Order of two Bloch levels at X in a tetragonal lattice with space group P4̄c2

A particle in the infinite continuum has H = −∇² + V, with

V = −0.6 C₁ + 0.8 C₂ + 0.5 C₃ − 0.3 C₄
C₁ = cos x + cos y
C₂ = sin x sin y sin z
C₃ = cos 2z
C₄ = cos x sin 2z − cos y sin 2z

The coordinates are the phases bᵢ·r of the cell's reciprocal basis, so ∇² = ∂x² + ∂y² + 0.75∂z², with energies in units of ħ²b₁²/2m. Reciprocal vectors G = (h, j, l) have integer entries, and |G|² = h² + j² + 0.75l².

At Bloch vector k = (1/2, 0, 0), sector A is even under (x, y, z) → (x, −y, z + π), and odd under (−x, y, z + π). Sector B is even under (−x, y, z + π) and (−x, −y, z). Bound their lowest levels, E_A and E_B, and Δ = E_B − E_A.

Bounds are rounded outwards (lower ones down, upper ones up). Percentages, and bounds on Δ for this V, come from the printed numbers.

Term by term V ≥ −(0.6×2 + 0.8×1 + 0.5×1 + 0.3×2) = −3.1, and subdividing the cell proves V ≥ v = −1.76.

Sector A has symmetrized waves of kinetic energy 0.25, 1.25, 2, …, of which 16 are needed.

function | kinetic energy t | mean square
f₁ = sin(x/2) | 0.25 | 1/2
f₂ = sin(x/2) cos y | 1.25 | 1/4
f₃ = cos(x/2) sin y sin z | 2 | 1/8
f₄ = sin(3x/2) | 2.25 | 1/2
f₅ = sin(3x/2) cos y | 3.25 | 1/4
f₆ = sin(x/2) sin 2z | 3.25 | 1/4
f₇ = sin(x/2) cos 2z | 3.25 | 1/4
f₈ = cos(3x/2) sin y sin z | 4 | 1/8
f₉ = sin(x/2) cos 2y | 4.25 | 1/4
f₁₀ = sin(x/2) cos y sin 2z | 4.25 | 1/8
f₁₁ = sin(x/2) cos y cos 2z | 4.25 | 1/8
f₁₂ = cos(x/2) sin 2y sin z | 5 | 1/8
f₁₃ = sin(3x/2) sin 2z | 5.25 | 1/4
f₁₄ = sin(3x/2) cos y sin 2z | 6.25 | 1/8
f₁₅ = cos(3x/2) sin 2y sin z | 7 | 1/8
f₁₆ = sin(x/2) cos 2y sin 2z | 7.25 | 1/8

C₁f₁ = −(1/2) f₁ + f₂ + (1/2) f₄
C₂f₁ = (1/2) f₃ − (1/2) f₈
C₃f₁ = f₇
C₄f₁ = −(1/2) f₆ − f₁₀ + (1/2) f₁₃
Vf₁ = 0.3 f₁ − 0.6 f₂ + 0.4 f₃ − 0.3 f₄ + 0.15 f₆ + 0.5 f₇ − 0.4 f₈ + 0.3 f₁₀ − 0.15 f₁₃
C₁f₂ = (1/2) f₁ − (1/2) f₂ + (1/2) f₅ + (1/2) f₉
C₂f₂ = (1/4) f₁₂ − (1/4) f₁₅
C₃f₂ = f₁₁
C₄f₂ = −(1/2) f₆ − (1/2) f₁₀ + (1/2) f₁₄ − (1/2) f₁₆
Vf₂ = −0.3 f₁ + 0.3 f₂ − 0.3 f₅ + 0.15 f₆ − 0.3 f₉ + 0.15 f₁₀ + 0.5 f₁₁ + 0.2 f₁₂ − 0.15 f₁₄ − 0.2 f₁₅ + 0.15 f₁₆

So f₁ has energy θ = 0.25 + 0.3 = 0.55, and squared couplings (after normalization) w₂ = 0.6²/2 = 0.18, w₃ = 0.4²/4 = 0.04, w₄ = 0.3² = 0.09, w₆ = 0.15²/2 = 0.01125, w₇ = 0.5²/2 = 0.125, w₈ = 0.4²/4 = 0.04, w₁₀ = 0.3²/4 = 0.0225 and w₁₃ = 0.15²/2 = 0.01125. Orthogonal to f₁ and f₂, H ≥ t + v ≥ 2 − 1.76 = 0.24. So E = −0.04 is a lower bound if the Schur complement of H − E on f₁ and f₂ is nonnegative. Each other function lowers that by at most the product of its couplings over t + v − E, which leaves 1/2 × [[a, b], [b, c]], with
a = 0.59 − 0.04/0.28 − 0.09/0.53 − 0.13625/1.53 − 0.04/2.28 − 0.0225/2.53 − 0.01125/3.53 ≥ 0.158
c = 0.795 − 0.05625/1.53 − 0.113125/2.53 − 0.01/3.28 − 0.005625/4.53 − 0.01/5.28 − 0.005625/5.53 ≥ 0.706
|b| = |−0.3 − 0.01125/1.53 − 0.01125/2.53| ≤ 0.312
As a > 0 and ac ≥ b², E_A ≥ −0.04. From above, f₁ + u f₂ has energy (0.55 − 0.6 u + 0.775 u²)/(1 + 0.5 u²), and u = 0.52 gives E_A ≤ 0.40.

Sector B starts at t = 0.25, 1.25, 2, …, of which 16 are needed.

function | t | mean square
g₁ = cos(x/2) | 0.25 | 1/2
g₂ = cos(x/2) cos y | 1.25 | 1/4
g₃ = sin(x/2) sin y sin z | 2 | 1/8
g₄ = cos(3x/2) | 2.25 | 1/2
g₅ = cos(3x/2) cos y | 3.25 | 1/4
g₆ = cos(x/2) cos 2z | 3.25 | 1/4
g₇ = cos(x/2) sin 2z | 3.25 | 1/4
g₈ = sin(3x/2) sin y sin z | 4 | 1/8
g₉ = cos(x/2) cos 2y | 4.25 | 1/4
g₁₀ = cos(x/2) cos y cos 2z | 4.25 | 1/8
g₁₁ = cos(x/2) cos y sin 2z | 4.25 | 1/8
g₁₂ = sin(x/2) sin 2y sin z | 5 | 1/8
g₁₃ = cos(3x/2) sin 2z | 5.25 | 1/4
g₁₄ = cos(3x/2) cos y sin 2z | 6.25 | 1/8
g₁₅ = sin(3x/2) sin 2y sin z | 7 | 1/8
g₁₆ = cos(x/2) cos 2y sin 2z | 7.25 | 1/8

C₁g₁ = (1/2) g₁ + g₂ + (1/2) g₄
C₂g₁ = (1/2) g₃ + (1/2) g₈
C₃g₁ = g₆
C₄g₁ = (1/2) g₇ − g₁₁ + (1/2) g₁₃
Vg₁ = −0.3 g₁ − 0.6 g₂ + 0.4 g₃ − 0.3 g₄ + 0.5 g₆ − 0.15 g₇ + 0.4 g₈ + 0.3 g₁₁ − 0.15 g₁₃
C₁g₂ = (1/2) g₁ + (1/2) g₂ + (1/2) g₅ + (1/2) g₉
C₂g₂ = (1/4) g₁₂ + (1/4) g₁₅
C₃g₂ = g₁₀
C₄g₂ = −(1/2) g₇ + (1/2) g₁₁ + (1/2) g₁₄ − (1/2) g₁₆
Vg₂ = −0.3 g₁ − 0.3 g₂ − 0.3 g₅ + 0.15 g₇ − 0.3 g₉ + 0.5 g₁₀ − 0.15 g₁₁ + 0.2 g₁₂ − 0.15 g₁₄ + 0.2 g₁₅ + 0.15 g₁₆

Here θ = 0.25 − 0.3 = −0.05, and w₂ = 0.6²/2 = 0.18, w₃ = 0.4²/4 = 0.04, w₄ = 0.3² = 0.09, w₆ = 0.5²/2 = 0.125, w₇ = 0.15²/2 = 0.01125, w₈ = 0.4²/4 = 0.04, w₁₁ = 0.3²/4 = 0.0225 and w₁₃ = 0.15²/2 = 0.01125. Keeping g₁ and g₂, with E = −0.439 below 2 − 1.76:
a = 0.389 − 0.04/0.679 − 0.09/0.929 − 0.13625/1.929 − 0.04/2.679 − 0.0225/2.929 − 0.01125/3.929 ≥ 0.1371
c = 0.6945 − 0.05625/1.929 − 0.113125/2.929 − 0.01/3.679 − 0.005625/4.929 − 0.01/5.679 − 0.005625/5.929 ≥ 0.6201
|b| = |−0.3 + 0.01125/1.929 + 0.01125/2.929| ≤ 0.2904
As a > 0 and ac ≥ b², E_B ≥ −0.439. From above, g₁ + u g₂ has energy (−0.05 − 0.6 u + 0.475 u²)/(1 + 0.5 u²), and u = 0.52 gives E_B ≤ −0.205.

So far −0.839 ≤ Δ ≤ −0.165, which already puts B lower. Now let P project on a sector's n functions of least kinetic energy, listed above or not. Ritz's upper bound ignores the rest. Schur's lower bound keeps the couplings to them, but lowers V to −1.76 among them. Aronszajn's lowers W = V + 1.76 ≥ 0 to WP(PWP)⁻¹PW, and also bounds the second level, which Temple's inequality needs.

sector | n | Ritz (upper) | Schur | Aronszajn | Temple | (upper − best lower)/splitting | time
A | 1 | 0.55 | −0.69 | −0.59 | no bound | 208% | 21 ms
A | 4 | 0.37 | 0.00 | 0.06 | −0.79 | 56% | 17 ms
A | 10 | 0.254 | 0.212 | 0.216 | 0.146 | 6.9% | 22 ms
A | 23 | 0.2311 | 0.2288 | 0.2289 | 0.2178 | 0.40% | 31 ms
A | 54 | 0.22938 | 0.22926 | 0.22926 | 0.22816 | 0.022% | 56 ms
A | 126 | 0.22927766 | 0.22927744 | 0.22927744 | 0.22927327 | 4.0×10⁻⁵% | 0.2 s
B | 1 | −0.05 | −0.82 | −0.70 | no bound | 118% | 15 ms
B | 4 | −0.22 | −0.41 | −0.39 | −0.61 | 31% | 14 ms
B | 10 | −0.305 | −0.327 | −0.325 | −0.362 | 3.6% | 16 ms
B | 23 | −0.3191 | −0.3202 | −0.3202 | −0.3252 | 0.20% | 23 ms
B | 54 | −0.319944 | −0.320012 | −0.320011 | −0.320591 | 0.012% | 52 ms
B | 126 | −0.32000473 | −0.32000483 | −0.32000483 | −0.32000649 | 1.8×10⁻⁵% | 0.2 s

Hence −0.54928249 ≤ Δ ≤ −0.54928217, and B is lower. Among all the levels at this k (uncertified), E_A is band 3 and E_B is band 1.

First-order perturbation theory gives Δ = −0.6. Second order gives 0.55 − 0.18/1 − 0.04/1.75 − 0.09/2 − 0.13625/3 − 0.04/3.75 − 0.0225/4 − 0.01125/5 ≈ 0.2382 for A, which is provably too high, by about 1.6% of |Δ|. For B it gives −0.05 − 0.18/1 − 0.04/1.75 − 0.09/2 − 0.13625/3 − 0.04/3.75 − 0.0225/4 − 0.01125/5 ≈ −0.3618, which is provably too low, by about 7.6% of |Δ|.

With λV in place of V, second order predicts Δ ≈ −0.6 λ.

λ | predicted | certified Δ
−1 | 0.600 | [0.563, 0.564]
0.25 | −0.150 | [−0.150, −0.149]
0.5 | −0.300 | [−0.294, −0.293]
1 | −0.600 | [−0.550, −0.549]
2 | −1.20 | [−0.876, −0.875]
4 | −2.40 | [−1.08, −1.07]